Completing the square for a well with exponential walls

(a) A particle on the line has H = −d²/dx² + V with V = 4e^(−2x) + 4e^x + e^(2x) (ħ²/2m = 1). E₀ is its lowest energy. Bound E₀ from below by factorizing H, and from above by a trial state.
(b) As in (a), with V = 4e^(−2x) + 4e^x + 4e^(2x).
(c) As in (a), with V = 4e^(−2x) + 4e^x + 9e^(2x).

Bounds are rounded outwards (lower ones down, upper ones up). Gaps, and the percentages by which bounds miss, come from the rounded numbers as printed.

(a) Put y = e^(−x) > 0, so that y′ = −y and V = 4y² + 4/y + 1/y².

For real W(x), integrating ‖ψ′ + Wψ‖² by parts gives H = A†A + U, with A = d/dx + W and U = V + W′ − W². As A†A ≥ 0, E₀ ≥ inf U, and a number lies under U if the difference can be written with no negative term.

With W = ay, U = (4 − a²)y² − ay + 4/y + 1/y², and inf U is largest near a = −0.545. For W = −y,
  W′ = y and W² = y²
  U = 3y² + y + 4/y + 1/y²
  y²(U − 35/4) = 3y⁴ + y³ − 35y²/4 + 4y + 1 = y(y − 1)²(3y + 7) + (9/4)(y − 2/3)² ≥ 0
so E₀ ≥ 35/4 = 8.75.

With W = by + a/y, U = (4 − b²)y² − by − 2ab + (a + 4)/y + (1 − a²)/y², and inf U is largest near a = 1.00 and b = −1.50. For W = 1/y − 3y/2,
  W′ = 3y/2 + 1/y and W² = 9y²/4 − 3 + 1/y²
  U = 7y²/4 + 3y/2 + 3 + 5/y
  y(U − 45/4) = 7y³/4 + 3y²/2 − 33y/4 + 5 = (y − 1)²(7y/4 + 5) ≥ 0
so E₀ ≥ 45/4 = 11.25.

With W = ky + b + a/y, U = (4 − k²)y² − (2bk + k)y − 2ak − b² + (−2ab + a + 4)/y + (1 − a²)/y², and inf U is largest near a = 1.00, b = 0.660 and k = −2.00. For W = −2y + 1/2 + 1/y,
  W′ = 2y + 1/y and W² = 4y² − 2y − 15/4 + 1/y + 1/y²
  U = 4y + 15/4 + 4/y
  y(U − 47/4) = 4y² − 8y + 4 = 4(y − 1)² ≥ 0
so E₀ ≥ 47/4 = 11.75.

Upper bound. The mean energy of any trial state is at least E₀. Take ψ = φ = y⁴ e^(−4y), so that ψ′/φ = 4y − 4. Averaging over the normalized φ², ⟨yⁿ⁺¹⟩/⟨yⁿ⟩ = (n + 8)/8, so ⟨1/y²⟩ = 32/21, ⟨1/y⟩ = 8/7, ⟨y⟩ = 1 and ⟨y²⟩ = 9/8. Then
  kinetic = ⟨16y² − 32y + 16⟩ = 18 − 32 + 16 = 2
  potential = ⟨4y² + 4/y + 1/y²⟩ = 9/2 + 32/7 + 32/21 = 445/42
and E₀ ≤ 2 + 445/42 = 529/42 < 12.60.

So 11.75 ≤ E₀ ≤ 12.60, a gap of 24% of the zero-point energy (3.54). Numerically (uncertified) E₀ ≈ 12.457. On the same scale the lower bounds 8.75, 11.25 and 11.75 miss it by 105%, 34% and 20%, and the upper by 4.0%. In the numerical state, and for the last W, ⟨A†A⟩ makes up 12% of E₀ − 47/4 and ⟨U − 47/4⟩ the other 88%.

(b) Put y = e^(−x) > 0, so that y′ = −y and V = 4y² + 4/y + 4/y².

With W = ay, U = (4 − a²)y² − ay + 4/y + 4/y², and inf U is largest near a = −0.448. For W = −y,
  W′ = y and W² = y²
  U = 3y² + y + 4/y + 4/y²
  y²(U − 58/5) = 3y⁴ + y³ − 58y²/5 + 4y + 4 = y(y − 7/6)²(3y + 8) + (961/324)(y − 36/31)² + 7y²/405 ≥ 0
so E₀ ≥ 58/5 = 11.6.

With W = by + a/y, U = (4 − b²)y² − by − 2ab + (a + 4)/y + (4 − a²)/y², and inf U is largest near a = 2.00 and b = −1.75. For W = 2/y − 5y/3,
  W′ = 5y/3 + 2/y and W² = 25y²/9 − 20/3 + 4/y²
  U = 11y²/9 + 5y/3 + 20/3 + 6/y
  y(U − 185/12) = 11y³/9 + 5y²/3 − 35y/4 + 6 = (y − 7/6)²(11y/9 + 47/108) + (49/12)(y − 145/126)² ≥ 0
so E₀ ≥ 185/12 > 15.41.

With W = ky + b + a/y, U = (4 − k²)y² − (2bk + k)y − 2ak − b² + (−2ab + a + 4)/y + (4 − a²)/y², and inf U is largest near a = 2.00, b = 0.400 and k = −2.00. For W = −2y + 1/2 + 2/y,
  W′ = 2y + 2/y and W² = 4y² − 2y − 31/4 + 2/y + 4/y²
  U = 4y + 31/4 + 4/y
  y(U − 63/4) = 4y² − 8y + 4 = 4(y − 1)² ≥ 0
so E₀ ≥ 63/4 = 15.75.

Upper bound. Take ψ = φ = y⁵ e^(−9y/2), so that ψ′/φ = 9y/2 − 5. Averaging over the normalized φ², ⟨yⁿ⁺¹⟩/⟨yⁿ⟩ = (n + 10)/9, so ⟨1/y²⟩ = 9/8, ⟨1/y⟩ = 1, ⟨y⟩ = 10/9 and ⟨y²⟩ = 110/81. Then
  kinetic = ⟨81y²/4 − 45y + 25⟩ = 55/2 − 50 + 25 = 5/2
  potential = ⟨4y² + 4/y + 4/y²⟩ = 440/81 + 4 + 9/2 = 2257/162
and E₀ ≤ 5/2 + 2257/162 = 1331/81 < 16.44.

So 15.75 ≤ E₀ ≤ 16.44, a gap of 15% of the zero-point energy (4.48). Numerically (uncertified) E₀ ≈ 16.258. On the same scale the lower bounds 11.60, 15.41 and 15.75 miss it by 104%, 19% and 11%, and the upper by 4.1%. In the numerical state, and for the last W, ⟨A†A⟩ makes up 6% of E₀ − 63/4 and ⟨U − 63/4⟩ the other 94%.

(c) Put y = e^(−x) > 0, so that y′ = −y and V = 4y² + 4/y + 9/y².

With W = ay, U = (4 − a²)y² − ay + 4/y + 9/y², and inf U is largest near a = −0.383. For W = −y,
  W′ = y and W² = y²
  U = 3y² + y + 4/y + 9/y²
  y²(U − 44/3) = 3y⁴ + y³ − 44y²/3 + 4y + 9 = y(y − 4/3)²(3y + 9) + 4(y − 3/2)² ≥ 0
so E₀ ≥ 44/3 > 14.66.

With W = by + a/y, U = (4 − b²)y² − by − 2ab + (a + 4)/y + (9 − a²)/y², and inf U is largest near a = 3.00 and b = −1.85. For W = 3/y − 7y/4,
  W′ = 7y/4 + 3/y and W² = 49y²/16 − 21/2 + 9/y²
  U = 15y²/16 + 7y/4 + 21/2 + 7/y
  y(U − 296/15) = 15y³/16 + 7y²/4 − 277y/30 + 7 = (y − 4/3)²(15y/16 + 171/80) + (169/80)(y − 16/13)² ≥ 0
so E₀ ≥ 296/15 > 19.73.

With W = ky + b + a/y, U = (4 − k²)y² − (2bk + k)y − 2ak − b² + (−2ab + a + 4)/y + (9 − a²)/y², and inf U is largest near a = 3.00, b = 0.285 and k = −2.00. For W = −2y + 1/4 + 3/y,
  W′ = 2y + 3/y and W² = 4y² − y − 191/16 + 3/(2y) + 9/y²
  U = 3y + 191/16 + 11/(2y)
  y(U − 1603/80) = 3y² − 81y/10 + 11/2 = 3(y − 27/20)² + 13/400 ≥ 0
so E₀ ≥ 1603/80 > 20.03.

Upper bound. Take ψ = φ = y^(11/2) e^(−4y), so that ψ′/φ = 4y − 11/2. Averaging over the normalized φ², ⟨yⁿ⁺¹⟩/⟨yⁿ⟩ = (n + 11)/8, so ⟨1/y²⟩ = 32/45, ⟨1/y⟩ = 4/5, ⟨y⟩ = 11/8 and ⟨y²⟩ = 33/16. Then
  kinetic = ⟨16y² − 44y + 121/4⟩ = 33 − 121/2 + 121/4 = 11/4
  potential = ⟨4y² + 4/y + 9/y²⟩ = 33/4 + 16/5 + 32/5 = 357/20
and E₀ ≤ 11/4 + 357/20 = 103/5 = 20.6.

So 20.03 ≤ E₀ ≤ 20.60, a gap of 11% of the zero-point energy (5.30). Numerically (uncertified) E₀ ≈ 20.461. On the same scale the lower bounds 14.66, 19.73 and 20.03 miss it by 109%, 14% and 8.1%, and the upper by 2.6%. In the numerical state, and for the last W, ⟨A†A⟩ makes up 4% of E₀ − 1603/80 and ⟨U − 1603/80⟩ the other 96%.